Bounds from concavity in the Kondo–Heisenberg model on the square lattice at n = 1/5

Spin-½ electrons move on an infinite two-dimensional lattice. Each site i also has a localized spin ½, labelled i′. The bond vectors, in the lattice basis, are (1,0), (0,1). Each site has four bonds.

  H = Σ_bonds [−t T_ij + J′ S_i′·S_j′] + Σ_sites J_K S_i·S_i′,

with T_ij = Σ_σ (c†_iσ c_jσ + h.c.), n_i = n_i↑ + n_i↓ and S_i the spin at i. Here t = 1, J′ = 0.2 and J_K = 1.5. There are n = 1/5 electrons per site, and e is the ground-state energy per site. What do energy bounds at other values of J′ prove about w = ⟨∂H/∂J′⟩ per site, in any ground state at J′ = 0.2?

Bounds on e and w are rounded outwards (lower ones down, upper ones up), and a tiny safety margin can shift even round values. Gaps come from the printed numbers.

Here w = 2⟨S_i′·S_j′⟩, averaged over equivalent terms. The ground state at J′ = 0.2 is a trial state at any other J′, so e(J′) ≤ e(0.2) + (J′ − 0.2)w. A lower bound at a larger J′ therefore limits w from below, and one at a smaller J′ from above.

Lower bounds come from Anderson's argument. In a symmetry-averaged state equivalent terms have equal means, so one cell of H − μ Σ n_i has the same mean as any cluster operator h with the same total coefficient for each type of term. That mean is at least the lowest level of h over all particle numbers. The coefficients are optimized on the sites 00 01 10, and then on 01 10 11 12 21, there with T_ij and S_i·S_j allowed on further pairs, in 0.6 s a point. Sites are named by position, so 10 is the site at (1,0). Upper bounds are from mean-field states or strips in matrix-product states of bond dimension up to 64. The gap between the two is given relative to the energy that the upper bound gains over uncorrelated sites, filled at random so as to minimize just the on-site terms.

At J′ = 0.2, with sites numbered from 1 as listed, the coefficients on three sites, at μ = −4.19, round to
  h = −2(T_12 + T_13)/2 + 0.85 S_1·S_1′ + 0.65(S_2·S_2′ + S_3·S_3′)/2 + 0.4(S_1′·S_2′ + S_1′·S_3′)/2 + 2.13 n_1 + 2.06(n_2 + n_3)/2.
With 0, 1, 2, … electrons the lowest levels are about −0.200, −0.202, −0.12, 0.74, 1.95, 4.80, 8.18. The proved minimum gives e ≥ −0.2018 − 4.19 × 0.2 ≥ −1.040. A separate certificate, not shown, has less rounded coefficients, and its own minimum over all particle numbers gives −1.039.

At J′ = 0.4, the coefficients on three sites, at μ = −4.12, round to
  h = −2(T_12 + T_13)/2 + 0.92 S_1·S_1′ + 0.58(S_2·S_2′ + S_3·S_3′)/2 + 0.8(S_1′·S_2′ + S_1′·S_3′)/2 + 2.08 n_1 + 2.04(n_2 + n_3)/2.
The levels are about −0.400, −0.401, −0.362, 0.51, 1.68, 4.56, 7.84. The proved minimum gives e ≥ −0.4014 − 4.12 × 0.2 ≥ −1.226. A separate certificate with less rounded coefficients gives −1.225.

The table's other lower bounds, including all those on 5 sites, come from separate certificates that are not shown. Unless stated otherwise, what follows uses the better lower bound in each row.
J′ | lower bound, 3 sites | lower bound, 5 sites | upper bound | uncorrelated sites | gap
0 | −0.944 | −0.926 | – | – | –
0.05 | −0.949 | −0.908 | – | – | –
0.1 | −0.966 | −0.924 | −0.734 | −0.225 | 37%
0.15 | −1.000 | −0.950 | – | – | –
0.2 | −1.039 | −0.982 | −0.784 | −0.225 | 35%
0.3 | −1.130 | −1.051 | – | – | –
0.4 | −1.225 | −1.123 | −0.884 | −0.225 | 36%
0.6 | −1.420 | −1.269 | – | – | –
0.8 | −1.617 | −1.417 | – | – | –

The chords from J′ = 0.2 are:
  to 0: w ≤ (−0.784 + 0.926)/0.2 ≤ 0.710
  to 0.05: w ≤ (−0.784 + 0.908)/0.15 ≤ 0.827
  to 0.1: w ≤ (−0.784 + 0.924)/0.1 ≤ 1.400
  to 0.15: w ≤ (−0.784 + 0.950)/0.05 ≤ 3.320
  to 0.3: w ≥ (−1.051 + 0.784)/0.1 ≥ −2.670
  to 0.4: w ≥ (−1.123 + 0.784)/0.2 ≥ −1.695
  to 0.6: w ≥ (−1.269 + 0.784)/0.4 ≥ −1.213
  to 0.8: w ≥ (−1.417 + 0.784)/0.6 ≥ −1.055
So −1.055 ≤ w ≤ 0.710, from J′ = 0.8 and 0. The trial state has −0.500 (uncertified). With three sites the range is −1.389 to 0.800. The short chord to 0.3 is not the best, and over so small a step the gap 0.198 amounts to 2.0 in w.

At J′ = 0.1 the best chords go to 0.8 and 0: w ≥ (−1.417 + 0.734)/0.7 ≥ −0.976 and w ≤ (−0.734 + 0.926)/0.1 ≤ 1.920, against −0.500 in the trial state.
At J′ = 0.4 the best chords go to 0.8 and 0.05: w ≥ (−1.417 + 0.884)/0.4 ≥ −1.333 and w ≤ (−0.884 + 0.908)/0.35 ≤ 0.069, against −0.500 in the trial state.
These two ranges overlap, so they do not prove that w changes at all. Concavity also fills in the table: e(0.25) is at least the average of −0.982 and −1.051, so at least −1.017, and at most −0.784 + 0.05 × (0.710) ≤ −0.748.